Inner projections for two charged anyons with statistics parameter 1/4 in a trap

Two anyons in a plane gain the phase exp(iπα), α = 1/4, on exchange, and their wavefunction vanishes at contact. They have H = ½(p₁² + p₂² + r₁² + r₂²) + V in oscillator units, with V = 1/r at distance r. E is the lowest level with relative angular momentum α and an unexcited centre of mass.

Bounds are rounded outwards (lower ones down, upper ones up). Gaps come from the printed numbers.

Write the state as f(r) times the free r^(1/4) exp(−r²/4). On f, H = 9/4 + K + V, and means ⟨…⟩ have the weight r^(3/2) exp(−r²/2). Here Krᵏ = k rᵏ − k(k + 1/2) rᵏ⁻², so Kr = −(3/2)/r + r and Kr² = −5 + 2r². Its levels are 0, 2, 4, … ⟨Krᵏ⟩ = 0 and ⟨r⟩ = μ = √2 Γ(7/4)/Γ(5/4) ≈ 1.433966 give ⟨r⁻¹⟩ = (2/3)μ, ⟨r²⟩ = 5/2, ⟨r³⟩ = (7/2)μ, ⟨r⁴⟩ = 45/4 and ⟨r⁵⟩ = (77/4)μ.

Schwarz's inequality gives V ≥ |g⟩⟨g|/⟨g²/V⟩ for any g. Choosing g = (K − ε)f makes this weaker repulsion solvable: it lifts as many of K's levels above ε as the quadratic form G = ⟨fg⟩ + ⟨g²/V⟩ has negative directions. Try f = 1 + (2/3)r, with Kf = −1/r + (2/3)r and 1/V = r:
⟨f²⟩ = ⟨1 + (4/3)r + (4/9)r²⟩ = 1 + (4/3)μ + 10/9 = 19/9 + (4/3)μ
⟨f Kf⟩ = ⟨−1/r − 2/3 + (2/3)r + (4/9)r²⟩ = −(2/3)μ − 2/3 + (2/3)μ + 10/9 = 4/9
⟨rf²⟩ = ⟨r + (4/3)r² + (4/9)r³⟩ = μ + 10/3 + (14/9)μ = 10/3 + (23/9)μ
⟨rf Kf⟩ = ⟨−1 − (2/3)r + (2/3)r² + (4/9)r³⟩ = −1 − (2/3)μ + 5/3 + (14/9)μ = 2/3 + (8/9)μ
⟨r(Kf)²⟩ = ⟨1/r − (4/3)r + (4/9)r³⟩ = (2/3)μ − (4/3)μ + (14/9)μ = (8/9)μ.
So G ≈ 1.7191 − 7.9057ε + 6.9979ε², negative from 0.294 to 0.836. Hence E − 9/4 ≥ 0.835. This f has the exact cusp, so (K + V)f = 2/3 + (2/3)r, with mean 0.83794 and variance 0.00135. Temple's bound with the free level 2 is 0.836.

At ε = 0.837, one level must be lifted:
f = 1 + 0.64r − 0.016r²
g = −0.96/r − 0.757 + 0.10432r − 0.018608r²
⟨fg⟩ ≈ ⟨−0.96/r − 1.3714 − 0.3648r + 0.0602688r² − 0.0135782r³ + 0.000297728r⁴⟩ ≈ −2.72638
⟨g²/V⟩ ≈ ⟨0.9216/r + 1.45344 + 0.372755r − 0.122213r² + 0.0390552r³ − 0.00388237r⁴ + 0.000346258r⁵⟩ ≈ 2.72535.
G ≈ −0.00103 < 0, so E − 9/4 ≥ 0.837. Bazley's projection on 1, 2, 4, 8 and 16 of K's eigenfunctions gives 0.697, 0.768, 0.801, 0.817 and 0.826.

Building f from the first n of 1, r, r², …, with Rayleigh–Ritz in the same, encloses E − 9/4. Gaps are relative to V's shift of this level, about 0.837.
n | lower | upper | gap | time
2 | 0.83668 | 0.83745 | 0.092% | 9 ms
3 | 0.837280 | 0.837312 | 0.0038% | 8 ms
4 | 0.8373063 | 0.8373084 | 0.00025% | 10 ms
6 | 0.837308146 | 0.837308160 | 1.7×10⁻⁶% | 20 ms
So 3.087308146 ≤ E ≤ 3.087308160.